Cutting a seven-site cluster with 15 bonds into fragments: lower bounds in the extended Hubbard model

The seven sites have one orbital each, and the 15 bonds are 1–2–…–7, 1–3, 1–4, 1–6, 1–7, 2–4, 2–7, 3–7, 4–7 and 5–7. The Hamiltonian is H = −t Σ hᵢⱼ + U Σ nᵢ↑nᵢ↓ + V Σ (nᵢ − 1)(nⱼ − 1), where hᵢⱼ = Σσ (c†ᵢσ cⱼσ + h.c.) hops along a bond. Here t = 1, U = 8 and V = 1.5 on the bonds, so energies are in units of t.

We bound E₀, the lowest energy of this finite lattice model with eight electrons, using interacting pieces of at most five sites.

Bounds are rounded outwards (lower ones down, upper ones up, after a tiny safety margin that can shift even round values). Gaps and percentages come from the printed numbers.

From above, the best determinant found, with Sᶻ = 1, gives 2.850 and a Lanczos vector of spin 1 over 1225 determinants gives E₀ ≤ 2.398, with a hopping energy of −6.91. For a lower bound, put xᵢ = nᵢ − 1 and qᵢ = xᵢ²/2. Since Σxᵢ = 1, the on-site terms equal 8Σqᵢ + 4, and any multiple μ(Σxᵢ − 1) can be subtracted. If H is cut into pieces, E₀ is at least the sum of their lowest eigenvalues, each taken over all electron numbers N and spins S (Anderson's bound).

Start with the bonds. Each term is shared equally among those of the 15 pieces that contain it. Here μ = 7.2, which leaves a constant of 11.2. Like pieces share a row.

piece | how many | N, S | energy ≥
−h₁₂ + 1.6q₁ + 2q₂ − 1.44x₁ − 1.8x₂ + 1.5x₁x₂ | 4 | 2, 0 | −1.884
−h₁₄ + 1.6(q₁ + q₄) − 1.44(x₁ + x₄) + 1.5x₁x₄ | 1 | 2, 0 | −1.951
−h₁₆ + 1.6q₁ + (8/3)q₆ − 1.44x₁ − 2.4x₆ + 1.5x₁x₆ | 2 | 3, 1/2 | −1.876
−h₁₇ + 1.6q₁ + (4/3)q₇ − 1.44x₁ − 1.2x₇ + 1.5x₁x₇ | 2 | 2, 0 | −2.032
−h₂₃ + 2(q₂ + q₃) − 1.8(x₂ + x₃) + 1.5x₂x₃ | 1 | 3, 1/2 | −1.801
−h₂₇ + 2q₂ + (4/3)q₇ − 1.8x₂ − 1.2x₇ + 1.5x₂x₇ | 2 | 2, 0 | −2.000
−h₅₆ + (8/3)(q₅ + q₆) − 2.4(x₅ + x₆) + 1.5x₅x₆ | 1 | 3, 1/2 | −2.067
−h₅₇ + (8/3)q₅ + (4/3)q₇ − 2.4x₅ − 1.2x₇ + 1.5x₅x₇ | 2 | 2, 0 | −2.035

So E₀ ≥ 11.2 − 4×1.884 − 1.951 − 2×1.876 − 2×2.032 − 1.801 − 2×2.000 − 2.067 − 2×2.035 = −18.041. The pieces' ground states disagree: ⟨q₁⟩ is 0.198 in {1, 6} but 0.256 in {1, 7} (the symmetry-averaged trial state has 0.106). Moving a little of a term to the piece where it contributes the higher energy raises the sum.

The next table tunes the shares, then adds a free-electron piece that spans the whole graph (its minimum is −Σ|one-electron levels|), and then lets overlapping pieces trade terms Sᵢ·Sⱼ, xᵢxⱼ and longer hops that cancel in the sum. Each entry has its own tuned μ.

pieces | how many | sites in each | equal | tuned | free piece | trades | gap/hopping energy | seconds
bonds | 15 | 2 | −18.03 | −17.38 | −1.24 | −1.24 | 53% | 1.2
connected triples | 27 | 3 | −6.66 | −2.03 | 0.20 | 0.27 | 31% | 4.0
triangles and squares | 14 | 3–4 | −3.05 | −1.94 | 0.28 | 0.42 | 29% | 2.1
connected sets of four | 32 | 4 | −2.42 | 0.55 | 0.89 | 1.13 | 18% | 7.9
fused triangles and squares (joined in pairs where they share a bond) | 12 | 4–5 | −0.96 | 1.01 | 1.25 | 1.30 | 16% | 5.2

For the fused triangles and squares, the three steps remove 59%, 7% and 1% of the equal shares' gap.

Here is a whole certificate on the fused triangles and squares, with the shares from the column “free piece” rounded. Here μ = 3.29, which leaves a constant of 7.29. Two pieces are left with no terms. Copies are images under the symmetries of H. A piece's slack is its mean in the symmetry-averaged trial state less its bound.

piece | copies | N, S | energy ≥ | slack
−0.08(h₁₂ + h₁₃ + h₂₄ + h₃₄) − 0.03h₁₄ − 0.09h₂₃ + 1.8(q₁ + q₄) + 2.01(q₂ + q₃) − 0.86(x₁ + x₄) − 0.87(x₂ + x₃) + 1.43(x₁x₂ + x₁x₃ + x₂x₄ + x₃x₄) + 1.81x₁x₄ + 1.18x₂x₃ | 1 | 5, 1/2 | −0.139 | 0.115
−0.21(h₁₂ + h₁₃) − 0.07h₁₇ − 0.16h₂₃ − 0.14(h₂₇ + h₃₇) + 1.09q₁ + 1.72(q₂ + q₃) + 1.26q₇ − 0.42x₁ − 0.59(x₂ + x₃) − 0.63x₇ + 0.12(x₁x₂ + x₁x₃) + 0.91x₁x₇ + 0.16x₂x₃ + 0.76(x₂x₇ + x₃x₇) | 2 | 5, 3/2 | −0.304 | 0.148
−0.13(h₁₂ + h₂₄) − 0.03h₁₄ − 0.05(h₁₇ + h₄₇) − 0.14h₂₇ + 0.15(q₁ + q₄) + 1.73q₂ + 0.18q₇ − 0.06(x₁ + x₄) − 0.44x₂ − 0.05x₇ − 0.09(x₁x₂ + x₂x₄) + 0.01x₁x₄ − 0.07(x₁x₇ + x₄x₇) − 0.08x₂x₇ | 2 | 7, 1/2 | −0.166 | 0.086
−0.07h₁₂ − 0.11h₁₆ − 0.03(h₁₇ + h₂₇) − 0.04h₆₇ + 0.72q₁ + 0.41q₂ + 0.49q₆ + 0.08q₇ − 0.22x₁ − 0.1x₂ − 0.21x₆ − 0.04x₇ + 0.04x₁x₂ + 0.09x₁x₆ − 0.06x₁x₇ + 0.03x₂x₇ | 4 | 4, 0 | −0.114 | 0.041
−0.48h₁₄ − 0.78(h₁₆ + h₄₅) − 0.34(h₁₇ + h₄₇) − h₅₆ − 0.92(h₅₇ + h₆₇) + 3.37(q₁ + q₄) + 7.02(q₅ + q₆) + 4.8q₇ − 1.02(x₁ + x₄) − 2.87(x₅ + x₆) − 1.32x₇ − 0.33x₁x₄ + 1.32(x₁x₆ + x₄x₅) + 0.85(x₁x₇ + x₄x₇) + 1.5(x₅x₆ + x₅x₇ + x₆x₇) | 1 | 6, 0 | −2.034 | 0.264
−0.51(h₁₂ + h₁₃ + h₂₄ + h₃₄) − 0.43(h₁₄ + h₁₇ + h₄₇) − 0.59h₂₃ − 0.52(h₂₇ + h₃₇) − 0.43(x₁ + x₄) − 0.6(x₂ + x₃) − 0.45x₇ | 1 | free | −2.541 | 0.207

So E₀ ≥ 7.29 − 0.139 − 2×0.304 − 2×0.166 − 4×0.114 − 2.034 − 2.541 = 1.180. The slacks of all copies add up to 1.218, which is this certificate's gap, and 24% of that lies in the piece on {1, 2, 3, 7} and its image. The best entry in the table of all the cuts gives 1.30 ≤ E₀ ≤ 2.398.